Raising a lower bound with cutting planes, one fixed square at a time: one C–N σ bond and two lone pairs of N-methylformamide

N-methylformamide (C₂H₅NO, SMILES CNC=O, with its heavy atoms numbered from the left). Its heavy atoms lie in the xy plane. Bond lengths in Å: N–C3 1.34. We keep 6 electrons in 4 localized RHF/6-31G* orbitals, and freeze the other 26. Filled in the mean field: 1 = σ(N–C3), 2 = pz(N), 3 = p(O). Empty: 4 = σ*(N–C3).

Let a_p and b_p remove an up and a down electron from orbital p, and E_pq = a_p†a_q + b_p†b_q. Then H = Σ h_pq E_pq + ½ Σ (pq|rs) (E_pq E_rs − δ_qr E_ps) is defined by these rounded integrals, with h_pq = h_qp and (pq|rs) = (qp|rs) = (rs|pq). Any others are set to zero. That can drop small repulsion integrals, apart from their mean field, which we add to h. With that and the rounding, this H is only a model of the active space. Energies are in millihartree.
h11 = −3503, h22 = −2667, h33 = −2312, h44 = −2186, h13 = −41, h14 = −147, h34 = 79
(11|11) = 817, (11|22) = 578, (11|33) = 306, (11|44) = 709, (22|22) = 598, (22|33) = 250, (22|44) = 527, (33|33) = 733, (33|44) = 352, (44|44) = 685
(12|12) = 65, (13|13) = 4, (14|14) = 160, (24|24) = 27, (34|34) = 26
(11|13) = −16, (11|14) = 52, (11|34) = −53, (22|13) = −18, (22|14) = 104, (22|34) = −37, (33|13) = 14, (33|14) = −46, (33|34) = 76, (44|13) = −7, (44|14) = 14, (44|34) = −44
(12|23) = −5, (12|24) = 23, (13|14) = −21, (14|34) = −7, (23|24) = −4

E₀ is the lowest energy of this finite-basis H for N↑ = 3 up and N↓ = 3 down electrons. Write u_p = a_p†a_p and d_p = b_p†b_p for the occupations. ⟨H⟩ is linear in the moments, the expectation values of normal-ordered products, which make up the reduced density matrices (RDMs). As H is real, we can take the state to be real, so that a product and its adjoint have the same moment. We also average every state over exchanging up and down, so that ⟨d1⟩ = ⟨u1⟩ and so on. Minimizing ⟨H⟩ over all values of the moments that meet a chosen set of necessary conditions is a semidefinite program, and gives a lower bound (the variational 2-RDM method, or bootstrap).

The N-representability conditions that we impose are:
- Sum rules: ⟨(N↑ − 3)X⟩ = ⟨(N↓ − 3)X⟩ = 0, where X is 1, a_p†a_q or b_p†b_q.
- Box bounds: a product of occupations has a moment between 0 and 1, and any other moment is within ±0.5.
- ⟨A†A⟩ ≥ 0 for each single operator A that is a product of one or two creators or annihilators.
- The square O†O has ⟨O†O⟩ ≥ 0 for every real combination O of the operators in a chosen basis, so that their moment matrix ⟨A†B⟩ is positive semidefinite. It has a block for each way of changing N↑ and N↓, up to exchanging them: a†a (with b†b and 1), a†b, aa, ba, a†a†, a†b†, a and a†. Complete blocks give the P (pair), Q (hole pair) and G (particle–hole) conditions. With only two holes, Q alone would already be exact.

This H is small enough to diagonalize, so we do that first. To make a trial state, we take the main kets of the exact lowest state, and optimize and round their amplitudes. This trial state, which we don't normalize, gives an upper bound. In its kets, pq creates the singlet pair a_p†b_q† + a_q†b_p†, and pp creates a_p†b_p†.
ψ = 200|11 22 33⟩ − 13|22 33 44⟩ − 3|11 33 44⟩ − 2|11 22 44⟩ − |13 22 44⟩
Its energy is U ≈ −10428.818, and its correlation energy, counted from its first ket, is 10.8. The orbitals hold 1.99, 2.00, 2.00 and 0.01 electrons. By the gap we mean U minus the lower bound, and by a gain or loss a rise or fall of the lower bound. We also solve with complete blocks beforehand, and use that bound and E₀ to judge our progress and decide when to stop.

We start with the operators that act only within orbitals {1, 4} or {2, 3}:
Complete blocks: a, a†
Block a†a: 1, u1, a1†a4, u2, a2†a3, a3†a2, u3, a4†a1, u4, d1, b1†b4, d2, b2†b3, b3†b2, d3, b4†b1, d4
Block a†b: a1†b1, a1†b4, a2†b2, a2†b3, a3†b2, a3†b3, a4†b1, a4†b4
Block aa: a4a1, a3a2
Block ba: b1a1, b4a1, b2a2, b3a2, b2a3, b3a3, b1a4, b4a4
Block a†a†: a1†a4†, a2†a3†
Block a†b†: a1†b1†, a1†b4†, a2†b2†, a2†b3†, a3†b2†, a3†b3†, a4†b1†, a4†b4†
The bound is then −10980.

Instead of enlarging the basis, we now add cutting planes: single conditions ⟨O†O⟩ ≥ 0, in which O has up to 5 terms with fixed coefficients. The most violated cut on a few operators is the lowest eigenvector of their moment matrix at the minimizer. We also try 1 − θ times that matrix plus θ times the trial state's, which favours an O that nearly annihilates ψ. The eigenvectors are scaled and rounded to integers.

If the square averages to −v at the minimizer and to s in ψ, then moving the minimizer a fraction v/(v + s) of the way to ψ satisfies the cut. So its gain has the ceiling gap × v/(v + s). At each step we search all the operators, in the basis or not, for small sets that give a violated cut, and shortlist up to ten by cheap estimates that use ψ. We make their cuts for θ = 0, 0.5, 0.8 and 0.95, and discard any that the minimizer satisfies. We try the rest by solving again, and keep the best. Those that we show or work through are picked afterwards: the winner, and a random sample that favours cuts from the same set. Choices are made before rounding, and ties or very near ties are broken arbitrarily. Gains, losses and computed bounds follow from the rounded gaps, so a very small gain or loss shows as zero. Moments, matrix entries, weights and other diagnostics are each rounded from unrounded values, so they can disagree in the last digits, or show as zero when small. Numbers are computed in floating point unless they are called proved. Proved bounds are rounded outwards, and the windows between them come from the printed numbers, as do percentages. By the minimizer we mean the optimal moments, taken near their analytic centre if they aren't unique.

The dual solution is a certificate: it writes ⟨H⟩ as the bound plus nonnegative terms, such as weighted squares. A term's slack is its value in ψ, so the slacks add up to the gap and show where the bound, or ψ, falls short. In a tight certificate, an operator's square can therefore have a large weight only if the operator nearly annihilates ψ. A certificate's split into squares isn't unique, so squares that we quote in different places can come from different splits.

Step 1. The gap is 551. We try 8 cuts, and show 5.
The minimizer has ⟨d3a3†a4⟩ = −0.5 (0.00 in ψ; coefficient 304 in ⟨H⟩, counting every term with this moment) and ⟨d3a1†a3⟩ = −0.5 (0.00 in ψ; coefficient 56 in ⟨H⟩). For A = a3†b3†, B = a3†b4† and C = a1†b3†,
⟨A†A⟩ = 1 − 2⟨u3⟩ + ⟨u3d3⟩ = 0.00
⟨A†B⟩ = −⟨a3†a4⟩ + ⟨d3a3†a4⟩ = −0.60, ⟨B†B⟩ = 1 − ⟨u3⟩ − ⟨u4⟩ + ⟨u3d4⟩ = 0.01
⟨A†C⟩ = −⟨a1†a3⟩ + ⟨d3a1†a3⟩ = −0.50, ⟨B†C⟩ = ⟨a1†b3†b4a3⟩ = 0.00, ⟨C†C⟩ = 1 − ⟨u1⟩ − ⟨u3⟩ + ⟨u1d3⟩ = 0
In ψ, these entries are 0.00; 0, 0; 0.00, 0, 0.00.
θ | O | ⟨O†O⟩ | in ψ | ceiling | gain
0 | 2A + 2B + C | −6.8 | <0.01 | 551 | 261
0 | a1†b3 − a3†b3 + a3†b4 + a4†b4 | −4.2 | 0.01 | 550 | 77
0.95 | a3†b3 − a3†b4 | −1.2 | <0.01 | 551 | 261
0.5 | 2 a3†b3 − 2 a3†b4 − a4†b4 | −6.8 | <0.01 | 551 | 161
0.95 | a3†b3† + a4†b3† | −1.2 | <0.01 | 551 | 261
We keep the square of 2 a3†b3† + 2 a3†b4† + a1†b3†. Since a1†b3† puts an electron into the nearly full p(O), it nearly annihilates ψ, and its square averages to about 0 there.

Step 2. The gap is 290.0. We try 10 cuts, and show 4.
The minimizer has ⟨a1†b3†b1a4⟩ = 0.5 (0.00 in ψ; coefficient −84 in ⟨H⟩) and ⟨a1†b1†b4a3⟩ = 0.5 (0.00 in ψ; coefficient −84 in ⟨H⟩). For A = a1†a4, B = b1†b3 and C = b3†b1,
⟨A†A⟩ = ⟨u4⟩ − ⟨u1u4⟩ = 0.00
⟨A†B⟩ = ⟨a1†b3†b1a4⟩ = 0.5, ⟨B†B⟩ = ⟨u3⟩ − ⟨u1u3⟩ = 0.00
⟨A†C⟩ = ⟨a1†b1†b4a3⟩ = 0.5, ⟨B†C⟩ = 0, ⟨C†C⟩ = ⟨u1⟩ − ⟨u1u3⟩ = 0.00
In ψ, these entries are 0.004; 0, 0.004; 0, 0, 0.00.
θ | O | ⟨O†O⟩ | in ψ | ceiling | gain
0 | A − B − C | −2.0 | 0.01 | 289 | 83.6
0.95 | a1†b3† − a1†b4† | −1.0 | <0.01 | 290 | 25.0
0.95 | a1†b3† − a3†b3† | −1.0 | <0.01 | 290 | 59.9
0.95 | a3†b1† − a3†b3† | −1.0 | <0.01 | 290 | 59.9
We keep the square of a1†a4 − b1†b3 − b3†b1. Since b3†b1 puts an electron into the nearly full p(O), it nearly annihilates ψ, and its square averages to only 0.0001 there.

Step 3. The gap is 206.4. We try 10 cuts, and show 5.
Slack in each block or other part of the certificate, leaving out any that rounds to zero: box bounds 206.
Terms with most slack, taking at most one from each block: 120(0.5 − ⟨d3a1†a3⟩) has 60; 52(0.5 − ⟨u2a1†a3⟩) has 26.
The minimizer has ⟨d3a1†a3⟩ = 0.5 (0.00 in ψ; coefficient 56 in ⟨H⟩). For A = a3†b1 and B = a3†b3,
⟨A†A⟩ = ⟨u1⟩ − ⟨u1d3⟩ = 0.00
⟨A†B⟩ = ⟨a1†a3⟩ − ⟨d3a1†a3⟩ = −0.50, ⟨B†B⟩ = ⟨u3⟩ − ⟨u3d3⟩ = 0
In ψ, these entries are 0.00; 0.00, 0.00.
θ | O | ⟨O†O⟩ | in ψ | ceiling | gain
0 | A + B | −1.0 | <0.01 | 206 | 59.9
0.95 | a2†a3 + a3†a2 − b2†b1 − b2†b3 − b2†b4 | −6.0 | <0.01 | 206 | 36.0
0.5 | a1†b3 + a3†b3 | −1.0 | <0.01 | 206 | 59.8
0.95 | a1†b3† − a1†b4† − a3†b3† | −2.0 | <0.01 | 206 | 57.0
0 | a3†b1† − a3†b3† | −1.0 | <0.01 | 206 | 59.9
We keep the square of a3†b1 + a3†b3.

Step 4. The gap is 146.5. We try 10 cuts, and show 4.
The minimizer has ⟨u2a1†a3⟩ = 0.5 (0.00 in ψ; coefficient −52 in ⟨H⟩). For A = a2†a1 and B = a2†a3,
⟨A†A⟩ = ⟨u1⟩ − ⟨u1u2⟩ = 0.00
⟨A†B⟩ = ⟨a1†a3⟩ − ⟨u2a1†a3⟩ = −0.50, ⟨B†B⟩ = ⟨u3⟩ − ⟨u2u3⟩ = 0.00
In ψ, these entries are 0.00; 0, 0.00.
θ | O | ⟨O†O⟩ | in ψ | ceiling | gain
0 | A + B | −1.0 | <0.01 | 147 | 26.0
0 | a2†a3 + a3†a2 − b2†b1 − b2†b3 − b2†b4 | −6.0 | <0.01 | 147 | 36.0
0 | a2†a3 + a3†a2 − b2†b1 − b2†b4 | −4.0 | <0.01 | 147 | 32.0
0 | a1†b3† − a1†b4† − a3†b4† | −2.0 | <0.01 | 147 | 35.9
We keep the square of a2†a3 + a3†a2 − b2†b1 − b2†b3 − b2†b4.

Step 5. The gap is 110.5. We try 9 cuts, and show 5.
Terms with most slack: 36(0.5 + ⟨d4a1†a3⟩) has 18; 36(0.5 − ⟨d1a3†a4⟩) has 18.
The minimizer has ⟨d4a1†a3⟩ = −0.5 (0.00 in ψ; coefficient −28 in ⟨H⟩) and ⟨a1†b4†b3a4⟩ = 0.5 (0.00 in ψ; coefficient −28 in ⟨H⟩). For A = b4a1, B = b4a3 and C = b1a4,
⟨A†A⟩ = ⟨u1d4⟩ = 0.00
⟨A†B⟩ = ⟨d4a1†a3⟩ = −0.5, ⟨B†B⟩ = ⟨u3d4⟩ = 0.00
⟨A†C⟩ = ⟨a1†b4†b1a4⟩ = 0, ⟨B†C⟩ = ⟨a1†b4†b3a4⟩ = 0.5, ⟨C†C⟩ = ⟨u1d4⟩ = 0.00
In ψ, these entries are 0.00; 0.0004, 0.0045; 0, 0, 0.00.
θ | O | ⟨O†O⟩ | in ψ | ceiling | gain
0 | A + B − C | −2.0 | 0.01 | 110 | 27.9
0.95 | 2 b3†b4 − u1 + u2 | −4.0 | <0.01 | 111 | 30.0
0 | a3†a4 − d1 + d2 | −2.0 | <0.01 | 111 | 29.9
0 | b4a1 + b4a3 − b1a4 − b3a4 | −4.0 | 0.01 | 110 | 27.9
0 | a1†b4† + a3†b4† | −1.0 | 0 | 111 | 18.0
We keep the square of 2 b3†b4 − u1 + u2. To see why u1 and u2 go together, note that u1|11 22 33⟩ = u2|11 22 33⟩. So this ket of ψ is annihilated by u1 − u2. Its square averages to 0.004 in ψ, against 1.0 for u1 alone.

Step 6. The gap is 80.5. We try 11 cuts, and show 4.
Slack by part: box bounds 80, cuts 1.
Terms with most slack: 36(0.5 + ⟨d4a1†a3⟩) has 18; 36(0.5 − ⟨u2a1†a3⟩) has 18.
The minimizer has ⟨d4a1†a3⟩ = −0.5 (0.00 in ψ; coefficient −28 in ⟨H⟩). For A = a1†b4† and B = a3†b4†,
⟨A†A⟩ = 1 − ⟨u1⟩ − ⟨u4⟩ + ⟨u1d4⟩ = 0
⟨A†B⟩ = −⟨a1†a3⟩ + ⟨d4a1†a3⟩ = −0.50, ⟨B†B⟩ = 1 − ⟨u3⟩ − ⟨u4⟩ + ⟨u3d4⟩ = 0
In ψ, these entries are 0; 0, 0.
θ | O | ⟨O†O⟩ | in ψ | ceiling | gain
0 | A + B | −1.0 | 0 | 81 | 18.0
0.8 | 2 b4a1 + b4a3 − b3a4 | −4.0 | 0.01 | 80 | 27.9
0.95 | 2 b1a4 − b4a3 + b3a4 | −4.0 | 0.01 | 80 | 27.9
0 | a1†b4† + a3†b4† − a4†b3† | −2.0 | 0 | 81 | 28.0
We keep the square of a1†b4† + a3†b4† − a4†b3†.

Step 7. The gap is 52.5. We try 7 cuts, and show 3.
Terms with most slack: 36(0.5 − ⟨u2a1†a3⟩) has 18; 28(0.5 − ⟨a1†b3†b4a4⟩) has 14; 8.0(0.5 + ⟨a1†b4†b3a4⟩) has 4.0.
The minimizer has ⟨u2a1†a3⟩ = 0.5 (0.00 in ψ; coefficient −52 in ⟨H⟩). For A = a1†a2† and B = a2†a3†,
⟨A†A⟩ = 1 − ⟨u1⟩ − ⟨u2⟩ + ⟨u1u2⟩ = 0
⟨A†B⟩ = ⟨a1†a3⟩ − ⟨u2a1†a3⟩ = −0.50, ⟨B†B⟩ = 1 − ⟨u2⟩ − ⟨u3⟩ + ⟨u2u3⟩ = 0
In ψ, these entries are 0; 0, 0.
θ | O | ⟨O†O⟩ | in ψ | ceiling | gain
0 | A + B | −1.0 | 0 | 53 | 18.0
0.8 | a2†a1 + a2†a3 | −1.0 | <0.01 | 53 | 17.9
0.8 | b2†b1 + b2†b3 | −1.0 | <0.01 | 53 | 17.9
We keep the square of a1†a2† + a2†a3†.

Step 8. The gap is 34.5. We try 21 cuts, and show 6.
Slack by part: box bounds 33.9, cuts 0.4, a†b† 0.1, a† 0.1.
Terms with most slack: 28(0.5 − ⟨a1†b3†b4a4⟩) has 14; 8.0(0.5 + ⟨a1†b4†b3a4⟩) has 4.0.
The minimizer has ⟨a1†b3†b4a4⟩ = 0.5 (0.00 in ψ; coefficient −28 in ⟨H⟩). For A = a1†b3† and B = a4†b4†,
⟨A†A⟩ = 1 − ⟨u1⟩ − ⟨u3⟩ + ⟨u1d3⟩ = 0
⟨A†B⟩ = ⟨a1†b3†b4a4⟩ = 0.5, ⟨B†B⟩ = 1 − 2⟨u4⟩ + ⟨u4d4⟩ = 1.00
In ψ, these entries are 0.000; 0.005, 1.00.
θ | O | ⟨O†O⟩ | in ψ | ceiling | gain
0 | 2A − B | −1.0 | 1.0 | 17.3 | 7.0
0.5 | 4A − B | −3.0 | 1.0 | 25.9 | 10.5
0.8 | 7A − B | −6.0 | 0.93 | 30 | 12.0
0.95 | 25A − B | −24 | 0.8 | 33 | 13.4
0.8 | 7 a3†a4 − b4†b1 | −6.0 | 0.93 | 30 | 11.9
0.5 | 4 a3†b1† − a4†b4† | −3.0 | 1.0 | 25.9 | 10.5
We keep the square of 25 a1†b3† − a4†b4†.

Step 9. The gap is 21.10. We try 11 cuts, and show 6.
Terms with most slack: 8.0(0.5 + ⟨a1†b4†b3a4⟩) has 4.0; 8.0(0.5 − ⟨d2a1†a3⟩) has 4.0.
The minimizer has ⟨a1†b4†b3a4⟩ = −0.5 (0.00 in ψ; coefficient −28 in ⟨H⟩). For A = a1†b4† and B = a4†b3†,
⟨A†A⟩ = 1 − ⟨u1⟩ − ⟨u4⟩ + ⟨u1d4⟩ = 0
⟨A†B⟩ = ⟨a1†b4†b3a4⟩ = −0.5, ⟨B†B⟩ = 1 − ⟨u3⟩ − ⟨u4⟩ + ⟨u3d4⟩ = 0
In ψ, these entries are 0; 0, 0.
θ | O | ⟨O†O⟩ | in ψ | ceiling | gain
0 | A + B | −1.0 | 0 | 21.1 | 4.00
0.5 | a3†b1 + a3†b4 − a4†b4 | −2.0 | <0.01 | 21.1 | 4.00
0 | b4a1 + b4a3 + b1a4 + b3a4 + b4a4 | −6.0 | 0.02 | 21.0 | 5.98
0.95 | a1†b2† − a3†b2† | −1.0 | 0 | 21.1 | 3.99
0.8 | a1†b4† + a3†b4† | −1.0 | 0 | 21.1 | 4.00
0.5 | a3†b4† + a4†b1† | −1.0 | 0 | 21.1 | 4.00
We keep the square of b4a1 + b4a3 + b1a4 + b3a4 + b4a4.

Step 10. The gap is 15.12. We try 8 cuts, and show 3.
Terms with most slack: 8.0(0.5 − ⟨d2a1†a3⟩) has 4.0; 6.1(0.5 − ⟨u1a3†a4⟩) has 3.0.
The minimizer has ⟨u1a3†a4⟩ = 0.5 (0.00 in ψ; coefficient −128 in ⟨H⟩) and ⟨u2a3†a4⟩ = −0.5 (0.00 in ψ; coefficient −132 in ⟨H⟩). For A = u1, B = u2, C = a3†a4 and D = b3†b1,
⟨A†A⟩ = ⟨u1⟩ = 1.00
⟨A†B⟩ = ⟨u1u2⟩ = 1.00, ⟨B†B⟩ = ⟨u2⟩ = 1.00
⟨A†C⟩ = ⟨u1a3†a4⟩ = 0.5, ⟨B†C⟩ = ⟨u2a3†a4⟩ = −0.5, ⟨C†C⟩ = ⟨u4⟩ − ⟨u3u4⟩ = 0.00
⟨A†D⟩ = ⟨d1a1†a3⟩ = −0.39, ⟨B†D⟩ = ⟨d2a1†a3⟩ = 0.5, ⟨C†D⟩ = ⟨a1†b3†b4a3⟩ = 0, ⟨D†D⟩ = ⟨u1⟩ − ⟨u1u3⟩ = 0.00
In ψ, these entries are 1.00; 1.00, 1.00; 0, 0, 0.00; 0.00, 0.00, 0, 0.00.
θ | O | ⟨O†O⟩ | in ψ | ceiling | gain
0 | A − B − C + D | −3.8 | <0.01 | 15.1 | 7.48
0 | a3†a1 + d1 − d2 − b3†b4 | −3.8 | <0.01 | 15.1 | 7.48
0.95 | a1†b2† + a2†b1† − a2†b3† | −2.0 | 0 | 15.1 | 4.00
We keep the square of u1 − u2 − a3†a4 + b3†b1.

Step 11. The gap is 7.64. We try 8 cuts, and show 4.
Terms with most slack: 4.0(0.5 − ⟨a1†b3†b2a2⟩) has 2.0; 4.0(0.5 − ⟨a1†b2†b3a2⟩) has 2.0.
The minimizer has ⟨a1†b2†b3a2⟩ = 0.5 (0.00 in ψ; coefficient −20 in ⟨H⟩) and ⟨d1a1†a3⟩ = 0.5 (0.00 in ψ; coefficient −64 in ⟨H⟩). For A = a1†b1, B = a2†b2 and C = a3†b1,
⟨A†A⟩ = ⟨u1⟩ − ⟨u1d1⟩ = 0
⟨A†B⟩ = −⟨a1†b2†b1a2⟩ = 0, ⟨B†B⟩ = ⟨u2⟩ − ⟨u2d2⟩ = 0
⟨A†C⟩ = −⟨d1a1†a3⟩ = −0.5, ⟨B†C⟩ = −⟨a1†b2†b3a2⟩ = −0.5, ⟨C†C⟩ = ⟨u1⟩ − ⟨u1d3⟩ = 0.00
In ψ, these entries are 0.00; 0, 0; 0.00, 0, 0.00.
θ | O | ⟨O†O⟩ | in ψ | ceiling | gain
0 | A + B + C | −2.0 | <0.01 | 7.6 | 4.00
0 | a2†a1 − b2†b3 − b3†b2 | −2.0 | <0.01 | 7.6 | 4.00
0.8 | a2†a3 + a3†a2 − b2†b1 | −2.0 | <0.01 | 7.6 | 4.00
0.95 | a1†b2† − a2†b3† | −1.0 | 0 | 7.6 | 2.00
We keep the square of a1†b1 + a2†b2 + a3†b1.

Steps 12 to 19, showing only what we keep:
step | gap | θ | O | ⟨O†O⟩ | in ψ | ceiling | gain
12 | 3.64 | 0 | a1†b3† − a2†b2† + a3†b1† | −2.0 | <0.01 | 3.6 | 2.00
13 | 1.643 | 0 | a3†b4 + a4†b4 | −1.0 | <0.01 | 1.64 | 0.500
14 | 1.143 | 0 | 40 a1†b3† − a4†b4† | −0.60 | 0.64 | 0.55 | 0.209
15 | 0.934 | 0.95 | 11 a3†b3 + a1†b3 | −0.021 | 0.0001 | 0.93 | 0.106
16 | 0.828 | 0.95 | 2 a1†b3† + a3†b3† | −0.0026 | 0 | 0.83 | 0.074
17 | 0.754 | 0.8 | 8 a3†b3 + a1†b3 | −0.0028 | 0.00062 | 0.62 | 0.006
18 | 0.748 | 0.5 | 12 a1†b4 − 12 a3†b4 − a4†b1 | −0.72 | 0.058 | 0.69 | 0.005
19 | 0.743 | 0 | a1†b3† − a1†b4† | −0.0063 | 0.00002 | 0.74 | 0.061

With 19 cuts, the bound is −10429.500 and the gap is 0.682. We stop here to keep the program small. These are the cuts' weights in the final certificate, and what each is now worth:
step | gain when added | weight now | loss if removed now
1 | 261 | 57 | 226.0
2 | 83.6 | 42 | 83.6
3 | 59.9 | 0 | 0.000
4 | 36.0 | 8.0 | 32.0
5 | 30.0 | 0 | 0.000
6 | 28.0 | 14 | 13.99
7 | 18.0 | 18 | 17.99
8 | 13.4 | 0 | 0.000
9 | 5.98 | 0 | 0.000
10 | 7.48 | 3.0 | 11.99
11 | 4.00 | 2.0 | 4.00
12 | 2.00 | 1.0 | 2.000
13 | 0.500 | 14 | 0.036
14 | 0.209 | 0.34 | 0.202
15 | 0.106 | 11 | 0.016
16 | 0.074 | 40 | 0.093
17 | 0.006 | 1.8 | 0.003
18 | 0.005 | 0.035 | 0.025
19 | 0.061 | 32 | 0.061
Putting the cuts' terms into the basis instead (16 more operators), so that the solver can choose the coefficients, leaves a gap of 0.019.

Completing every block, which gives all of P, Q and G, would leave a gap of 0.019. Adding the T1 and T2 conditions as well, ⟨O†O + OO†⟩ ≥ 0 for every cubic O, would leave 0.019.

The sum-of-squares certificate for the conditions that we chose, rounded to rational numbers and verified in exact arithmetic, proves E₀ ≥ −10429.501.

With the trial state, we have proved −10429.501 ≤ E₀ ≤ −10428.818, a window of 0.683, or 6.3% of ψ's correlation energy. Our earlier diagonalization gave E₀ ≈ −10428.837, so the lower bound is off by 0.664 and the upper by 0.019.